Ground-state phase diagram of the Ising model on the trellis lattice

The infinite trellis lattice has sites (0,0), (0,1), repeated with periods (2,0) and (1,2), with metric R² = x² + 3y². Each site has a spin σ = ±1, and H = Σ J σᵢσⱼ, counting each pair once, with couplings labelled by symmetry class.

class | R² | example | pairs per site
1 | 3 | (0,0) to (0,1) | 1/2
2 | 4 | (1,−1) to (0,0) | 1
2′ | 4 | (0,0) to (2,0) | 1
8 | 21 | (0,0) to (3,2) | 2

Bound the ground-state energy per site, E₀, for all real J₁, J₂, J₂′ and J₈.

With spatial averages C = ⟨σᵢσⱼ⟩, the energy per site is E = (1/2)J₁C₁ + J₂C₂ + J₂′C₂′ + 2J₈C₈. An inequality that holds in every state of a small cluster can be averaged over all the cluster's symmetry images. That makes it a linear constraint on these moments in any configuration, periodic or not. Below, a, b, c, … are the values on a cluster's sites, in order, and brackets give the classes of their pairs.

On the equilateral triangle a (1,−1), b (0,0), c (2,0) [ab, ac in class 2; bc in 2′], ⟨(b+c−a)²⟩ = 3 − 4C₂ + 2C₂′ ≥ 1, as the sum is odd, so L₁ = 1 − 2C₂ + C₂′ ≥ 0.
On the sites of L₁, (a+b+c)² ≥ 1 gives L₂ = 1 + 2C₂ + C₂′ ≥ 0.
On the 4-site cluster a (0,1), b (0,0), c (2,0), d (3,−1) [ab in 1; cd in 2; bc in 2′; da in 8], one of a = b, b = c, c = d, d ≠ a must fail. Their failure rates obey (1 − C₁)/2 + (1 − C₂′)/2 + (1 − C₂)/2 + (1 + C₈)/2 ≥ 1, or L₃ = 2 − C₁ − C₂ − C₂′ + C₈ ≥ 0.
On a (0,1), b (0,0), c (−2,0), d (1,2) [ab in 1; da in 2; bc in 2′; cd in 8], one of a = b, b = c, c = d, d ≠ a must fail. Their failure rates obey (1 − C₁)/2 + (1 − C₂′)/2 + (1 − C₈)/2 + (1 + C₂)/2 ≥ 1, or L₄ = 2 − C₁ + C₂ − C₂′ − C₈ ≥ 0.
On a (0,0), b (2,0), c (3,−1), d (0,1) [da in 1; bc in 2; ab in 2′; cd in 8], one of a = b, b = c, c = d, d ≠ a must fail. Their failure rates obey (1 − C₂′)/2 + (1 − C₂)/2 + (1 − C₈)/2 + (1 + C₁)/2 ≥ 1, or L₅ = 2 + C₁ − C₂ − C₂′ − C₈ ≥ 0.
On a (2,0), b (0,0), c (0,1), d (3,−1) [bc in 1; da in 2; ab in 2′; cd in 8], one of a = b, b ≠ c, c ≠ d, d ≠ a must fail. Their failure rates obey (1 − C₂′)/2 + (1 + C₁)/2 + (1 + C₈)/2 + (1 + C₂)/2 ≥ 1, or L₆ = 2 + C₁ + C₂ − C₂′ + C₈ ≥ 0.
On a (4,0), b (1,2), c (−2,0), d (0,0), e (2,0) [cd, de, ea in 2′; ab, bc in 8], one of a = b, b = c, c ≠ d, d ≠ e, e ≠ a must fail. Their failure rates obey 2(1 − C₈)/2 + 3(1 + C₂′)/2 ≥ 1, or L₇ = 3 + 3C₂′ − 2C₈ ≥ 0.
On a (0,0), b (−2,0), c (1,2), d (−1,2), e (2,0) [ab, cd, ea in 2′; bc, de in 8], one of a ≠ b, b ≠ c, c ≠ d, d ≠ e, e ≠ a must fail. Their failure rates obey 3(1 + C₂′)/2 + 2(1 + C₈)/2 ≥ 1, or L₈ = 3 + 3C₂′ + 2C₈ ≥ 0.
On a (0,0), b (2,0), c (0,1), d (2,1), e (−1,2), f (1,2), add these lines, whose means follow the arrows:
  −(ac + bd) → −2C₁
  −(cf + df) − 2ce → −4C₂
  2ef + ab + cd → 4C₂′
  −4be → −4C₈
  bc − ad → 0, in a further class 3, with R² = 7
  af − bf → 0, in a further class 5, with R² = 13
Over 2⁶ states the least sum is −6, so L₉ = 3 − C₁ − 2C₂ + 2C₂′ − 2C₈ ≥ 0.
On the sites of L₉, add:
  −(ac + bd) → −2C₁
  2ce + cf + df → 4C₂
  2ef + ab + cd → 4C₂′
  4be → 4C₈
  bc − ad → 0, in class 3
  bf − af → 0, in class 5
Over 2⁶ states the least sum is −6, so L₁₀ = 3 − C₁ + 2C₂ + 2C₂′ + 2C₈ ≥ 0.
On the sites of L₉, add:
  ac + bd → 2C₁
  −(cf + df) − 2ce → −4C₂
  2ef + ab + cd → 4C₂′
  4be → 4C₈
  ad − bc → 0, in class 3
  bf − af → 0, in class 5
Over 2⁶ states the least sum is −6, so L₁₁ = 3 + C₁ − 2C₂ + 2C₂′ + 2C₈ ≥ 0.
On the sites of L₉, add:
  ac + bd → 2C₁
  2ce + cf + df → 4C₂
  2ef + ab + cd → 4C₂′
  −4be → −4C₈
  ad − bc → 0, in class 3
  af − bf → 0, in class 5
Over 2⁶ states the least sum is −6, so L₁₂ = 3 + C₁ + 2C₂ + 2C₂′ − 2C₈ ≥ 0.

These, with the obvious 1 + C₁ ≥ 0, 1 − C₁ ≥ 0, 1 − C₂′ ≥ 0, 1 + C₈ ≥ 0 and 1 − C₈ ≥ 0, enclose a polytope with 14 vertices. As E is linear, its least value at a vertex bounds E₀ from below.

vertex | k with Lₖ = 0 | C₁ | C₂ | C₂′ | C₈ | E
I | 1, 3, 4, 5, 9 | 1 | 1 | 1 | 1 | (J₁ + 2J₂ + 2J₂′ + 4J₈)/2
II | 2, 4, 5, 6, 12 | −1 | −1 | 1 | 1 | (2J₂′ + 4J₈ − J₁ − 2J₂)/2
III | 1, 2, 7, 8, 9, 10 | 1 | 0 | −1 | 0 | (J₁ − 2J₂′)/2
IV | 2, 3, 4, 6, 10 | 1 | −1 | 1 | −1 | (J₁ − 2J₂ + 2J₂′ − 4J₈)/2
V | 1, 3, 5, 6, 11 | −1 | 1 | 1 | −1 | (2J₂ + 2J₂′ − J₁ − 4J₈)/2
VI | 1, 2, 7, 8, 11, 12 | −1 | 0 | −1 | 0 | (−J₁ − 2J₂′)/2
VII | 2, 4, 7, 9 | 1 | −1/3 | −1/3 | 1 | (3J₁ − 2J₂ − 2J₂′ + 12J₈)/6
VIII | 2, 7, 12 | 1/3 | −1/3 | −1/3 | 1 | (J₁ − 2J₂ − 2J₂′ + 12J₈)/6
IX | 1, 7, 9 | −1/3 | 1/3 | −1/3 | 1 | (2J₂ + 12J₈ − J₁ − 2J₂′)/6
X | 1, 5, 7, 12 | −1 | 1/3 | −1/3 | 1 | (2J₂ + 12J₈ − 3J₁ − 2J₂′)/6
XI | 1, 3, 8, 10 | 1 | 1/3 | −1/3 | −1 | (3J₁ + 2J₂ − 2J₂′ − 12J₈)/6
XII | 1, 8, 11 | 1/3 | 1/3 | −1/3 | −1 | (J₁ + 2J₂ − 2J₂′ − 12J₈)/6
XIII | 2, 8, 10 | −1/3 | −1/3 | −1/3 | −1 | (−J₁ − 2J₂ − 2J₂′ − 12J₈)/6
XIV | 2, 6, 8, 11 | −1 | −1/3 | −1/3 | −1 | (−3J₁ − 2J₂ − 2J₂′ − 12J₈)/6

Periodic structures realize these:
I: σ = +1 everywhere.
II: σ = −1 only where y ≡ 1 mod 2 (2-site cell).
III: σ = −1 only where 2x − y ≡ 0, 7 mod 8 (4-site cell).
IV: σ = −1 only where x ≡ 0 mod 2 (4-site cell).
V: σ = −1 only where x + y ≡ 0 mod 2 (4-site cell).
VI: σ = −1 only where 2x − y ≡ 0, 3 mod 8 (4-site cell).
VII: σ = +1 only where x ≡ 0 mod 3 (6-site cell).
VIII: σ = −1 only where 2x + 3y ≡ 0, 3, 5 mod 6 (6-site cell).
IX: σ = −1 only where 2x + 3y ≡ 0, 1 mod 6 (6-site cell).
X: σ = −1 only where 2x + 3y ≡ 0, 1, 2 mod 6 (6-site cell).
XI: σ = −1 only where x ≡ 0, 1, 2 mod 6 (12-site cell).
XII: σ = −1 only where 4x + 3y ≡ 0, 1, 3, 5, 8, 10 mod 12 (12-site cell).
XIII: σ = −1 only where 4x + 3y ≡ 0, 2, 4, 7, 9, 11 mod 12 (12-site cell).
XIV: σ = −1 only where x + 3y ≡ 0, 1, 2 mod 6 (12-site cell).

As all 14 are realized, the bound is always exact. A realized vertex is a ground state wherever no adjacent vertex (in brackets) is lower, for example:
XII: J₂ + 2J₂′ ≥ J₁ (V), 6J₈ ≥ 2J₁ + J₂ + 2J₂′ (VI), J₁ ≥ 0 (XI), J₁ + J₂ ≤ 0 (XIV).
XIII: 2J₁ + J₂ + 6J₈ ≥ 2J₂′ (III), J₁ + 2J₂′ ≥ J₂ (IV), J₁ + J₂ ≥ 0 (XI), J₁ ≤ 0 (XIV).
XIV: 2J₂′ + 6J₈ ≥ J₂ (II), 3J₁ + 4J₂′ ≥ 2J₂ (IV), J₂ + J₂′ ≥ 0 (V), J₂ + 6J₈ ≥ 2J₂′ (VI), J₁ + J₂ ≥ 0 (XII), J₁ ≥ 0 (XIII).

The last table starts from the box in which each moment has its own range, and admits the Lₖ by cluster size. It counts the region's vertices and those that a structure realizes. The searches whose results were kept took 0.6 s.

inequalities | vertices | realized | relative volume
none | 16 | 4 | 2.79
up to 3 sites | 12 | 4 | 1.40
up to 4 sites | 12 | 8 | 1.09
up to 5 sites | 14 | 10 | 1.03
up to 6 sites | 14 | 14 | 1.00